# Selected configuration interaction with a rigorous bound on everything left out: 6 electrons in 5 orbitals of diaminocarbene with the three bonds at N3 each 16° out of plane

Diaminocarbene (CH₄N₂, SMILES N[C]N, with its heavy atoms numbered from the left), with the three bonds at N3 each 16° out of plane. Bond lengths in Å: N1–C 1.33; N3–H6 1.02. We keep 6 electrons in 5 localized RHF/6-31G* orbitals, and freeze the other 18. Filled in the mean field: 1 = σ(N3–H6), 2 = sp(N3), 3 = π(N1–C). Empty: 4 = π*(N1–C), 5 = σ*(N3–H6). The exchange integrals (pq|pq) listed below are rounded up, to keep the repulsion positive.

H = Σ h_pq E_pq + ½ Σ (pq|rs) (E_pq E_rs − δ_qr E_ps), where E_pq = a†_p↑ a_q↑ + a†_p↓ a_q↓. It is defined by these rounded integrals, in millihartree, with h_pq = h_qp and (pq|rs) = (qp|rs) = (rs|pq). Any others are zero.
h11 = −3015, h22 = −2614, h33 = −1999, h44 = −1750, h55 = −1989, h12 = −111, h13 = 3, h14 = −34, h15 = −307, h23 = 33, h24 = 184, h25 = −49, h34 = 33, h35 = 2, h45 = 18
(11|11) = 754, (11|22) = 514, (11|33) = 234, (11|44) = 317, (11|55) = 674, (22|22) = 644, (22|33) = 244, (22|44) = 379, (22|55) = 491, (33|33) = 591, (33|44) = 401, (33|55) = 226, (44|44) = 544, (44|55) = 306, (55|55) = 661
(12|12) = 37, (13|13) = 1, (14|14) = 9, (15|15) = 171, (23|23) = 5, (24|24) = 62, (25|25) = 26, (34|34) = 74, (35|35) = 1, (45|45) = 6
(11|12) = 20, (11|13) = −10, (11|14) = 29, (11|15) = 47, (11|23) = 6, (11|24) = −80, (11|25) = 25, (11|34) = −26, (11|45) = 4, (22|12) = 27, (22|13) = −1, (22|14) = 1, (22|15) = 131, (22|23) = 8, (22|24) = −103, (22|25) = 10, (22|34) = −43, (22|35) = −1, (22|45) = 4, (33|12) = −6, (33|13) = 2, (33|14) = −8, (33|15) = 11, (33|23) = 6, (33|24) = 42, (33|25) = −1, (33|34) = 92, (33|35) = 1, (33|45) = 1, (44|12) = −10, (44|13) = 5, (44|14) = −12, (44|15) = 54, (44|23) = −19, (44|24) = 49, (44|25) = −7, (44|34) = −53, (44|45) = 4, (55|12) = 15, (55|13) = −8, (55|14) = 25, (55|15) = 16, (55|23) = 6, (55|24) = −76, (55|25) = 20, (55|34) = −25, (55|35) = 1, (55|45) = 3
(12|13) = 1, (12|14) = −10, (12|15) = 10, (12|23) = 3, (12|24) = −15, (12|25) = 25, (12|34) = 3, (12|35) = 2, (12|45) = −9, (13|14) = −2, (13|23) = −1, (13|24) = 3, (13|25) = 1, (13|34) = −2, (13|45) = −1, (14|15) = 1, (14|23) = 2, (14|24) = −6, (14|25) = −7, (14|34) = 2, (14|35) = −1, (14|45) = 4, (15|23) = 4, (15|24) = −35, (15|34) = −13, (15|35) = −4, (15|45) = 11, (23|24) = −12, (23|25) = 2, (23|34) = 14, (24|25) = −7, (24|34) = −7, (24|45) = −2, (25|34) = 3, (25|35) = 1, (25|45) = −9, (34|35) = 1, (34|45) = −1, (35|45) = −1

Proved bounds are rounded outwards, and the gaps between them come from the printed numbers. Means, estimates and other approximate numbers below are rounded one at a time, so a list of them can miss its exact total in the last digit, and one that shows as zero may just be small.

Let E be the lowest energy of 6 electrons with total spin 0. Diagonalizing H among a few configurations gives an upper bound, and second-order perturbation theory estimates what the others add. The aim is to turn that estimate into a lower bound, without using any matrix element between two of the others. Write n1 = E_11, T12 = E_12 + E_21 and so on.

## A cheap bound that depends only on the occupations

Let δn = n − (2, 2, 2, 0, 0), and let X_pq be δn_p for p = q and T_pq for p < q. Let W = ½ Σ (pq|rs) X_pq X_rs, summed over p ≤ q and r ≤ s. Then H − W is a one-electron operator, which is h plus the mean field's Hartree potential, less its Hartree energy and the self-interaction ½ Σ (pr|rq) E_pq:
H − W = −9728 − 497 δn1 − 197 δn2 − 197 δn3 + 96.5 δn4 + 360.5 δn5 − 49 T12 − 11.5 T13 + 4.5 T14 + 25 T15 + 68.5 T23 − 68.5 T24 + 67 T34 + 0.5 T35 + 35 T45
Completing the square on each T in W leaves a screened repulsion between the δn alone. Rounded, with its diagonal lowered until an exact Cholesky factorization shows that W − W′ is a sum of squares, it is
W′ = 183.5 δn1² + 191.5 δn2² + 197 δn3² + 212.5 δn4² + 190.5 δn5² + 357 δn1 δn2 + 324 δn1 δn3 + 370 δn1 δn4 + 353 δn1 δn5 + 349 δn2 δn3 + 389 δn2 δn4 + 353 δn2 δn5 + 392 δn3 δn4 + 322 δn3 δn5 + 364 δn4 δn5
Squaring a_p ± a_q and its adjoint shows that ±T_pq is at most n_p + n_q, at most 4 − n_p − n_q, and so at most 2. Bound each T in H − W by the first of these if the mean field puts fewer than two electrons in p and q, by the second if it puts more, and otherwise by 2. Then H ≥ M, where
M = −10059 − 436.5 δn1 − 79.5 δn2 − 117 δn3 + 61.5 δn4 + 325.5 δn5 + W′

From here on, write the occupations in a row, and measure energies from that of the mean-field determinant 22200, which is −9385. M is −674 there, so it is a poor bound by itself. But it is positive for most occupations, and only eleven of the 45 ways to occupy the orbitals with this spin have M ≤ 0:
22200: −674, 22110: −478, 22101: −166, 22020: −247, 21210: −518, 21201: −240, 21120: −329, 21111: −42, 20220: −332, 20211: −79, 12210: −150

## Completing the square on the coupling

Let P project on some chosen occupations, with all their spin couplings, and Q on the rest. Take an energy L below the M of all the rest, and let D = Q (M − L) Q and C = Q H P. Then
H − L = (D + C)† D⁻¹ (D + C) + Q (H − M) Q + [P (H − L) P − C† D⁻¹ C].
The first two terms are nonnegative, so E ≥ L whenever the small matrix in brackets is. That matrix is second-order perturbation theory, with M in its denominators in place of the true energies. In each round below, the matrix in brackets was checked to be positive in exact arithmetic, and the upper bound, which is the lowest eigenvalue of PHP rounded up, was checked too. We stop if the two bounds differ by less than 1 millihartree plus 12% of the upper bound's size. Start with P as the occupations just listed.

## Round 1

P has twelve states. The upper bound is −7.9, and the highest L that works is −59.7. The lowest eigenvector x of the matrix in brackets has its main weights of about 0.98 on 22200.
For the main occupations outside P, the table shows the length v of the part of Hx that has them, the mean energy H̄ of that part, and how much it lowers the energy of x in perturbation theory and in the bound. The table has up to ten of them, those for which its last column is largest.

| occupations | v | H̄ | M | v²/(H̄ − L) | v²/(M − L) |
| --- | --- | --- | --- | --- | --- |
| 20202 | 23.8 | 1575 | 252 | 0.3 | 1.8 |
| 12201 | 8.7 | 1066 | 109 | 0.1 | 0.4 |
| 12120 | 4.5 | 1285 | 33 | 0.0 | 0.2 |
| 12111 | 25.6 | 1566 | 301 | 0.4 | 1.8 |
| 11220 | 30.5 | 1671 | 29 | 0.5 | 10.5 |
| 11211 | 66.9 | 1600 | 263 | 2.7 | 13.9 |
| 10221 | 10.9 | 2468 | 447 | 0.0 | 0.2 |
| 02220 | 10.2 | 2252 | 426 | 0.0 | 0.2 |
| 02202 | 168.6 | 1857 | 934 | 14.8 | 28.6 |
| 00222 | 14.6 | 3275 | 1268 | 0.1 | 0.2 |

Summed over everything outside P, with unrounded values, the energy of x is lowered by about 19.2 in perturbation theory and by 58.3 in the bound.
In the table, the difference is largest for 11220, 11211 and 02202, so move those into P.

## Round 2

P has 16 states. The upper bound is −25.4, and the highest L that works is −31.3. The lowest eigenvector x of the matrix in brackets has its main weights of about 0.98 on 22200.

| occupations | v | H̄ | M | v²/(H̄ − L) | v²/(M − L) |
| --- | --- | --- | --- | --- | --- |
| 22011 | 4.3 | 1534 | 74 | 0.0 | 0.2 |
| 20202 | 23.3 | 1575 | 252 | 0.3 | 1.9 |
| 12201 | 4.6 | 1066 | 109 | 0.0 | 0.2 |
| 12120 | 3.4 | 1285 | 33 | 0.0 | 0.2 |
| 12111 | 26.8 | 1566 | 301 | 0.4 | 2.2 |
| 11202 | 8.4 | 1568 | 575 | 0.0 | 0.1 |
| 10221 | 18.8 | 2468 | 447 | 0.1 | 0.7 |
| 02220 | 8.4 | 2252 | 426 | 0.0 | 0.2 |
| 02022 | 18.4 | 3044 | 1345 | 0.1 | 0.2 |
| 00222 | 16.6 | 3275 | 1268 | 0.1 | 0.2 |

Summed over everything outside P, with unrounded values, the energy of x is lowered by about 1.4 in perturbation theory and by 6.5 in the bound.
In the table, the difference is largest for 20202, 12111 and 10221, so move those into P.

## Round 3

P has 20 states. The upper bound is −26.2, and the highest L that works is −27.9. The lowest eigenvector x of the matrix in brackets has its main weights of about 0.98 on 22200.

Summed over everything outside P, with unrounded values, the energy of x is lowered by about 0.5 in perturbation theory and by 1.9 in the bound.
The two bounds are now close, so stop here.

## Result

So −9412.9 ≤ E ≤ −9411.2 is proved for this Hamiltonian. The window is 1.7 millihartree wide, against the 26.2 by which the upper bound lies below the mean-field determinant. Diagonalizing in floating point gives E ≈ −9411.7, which isn't part of the proof.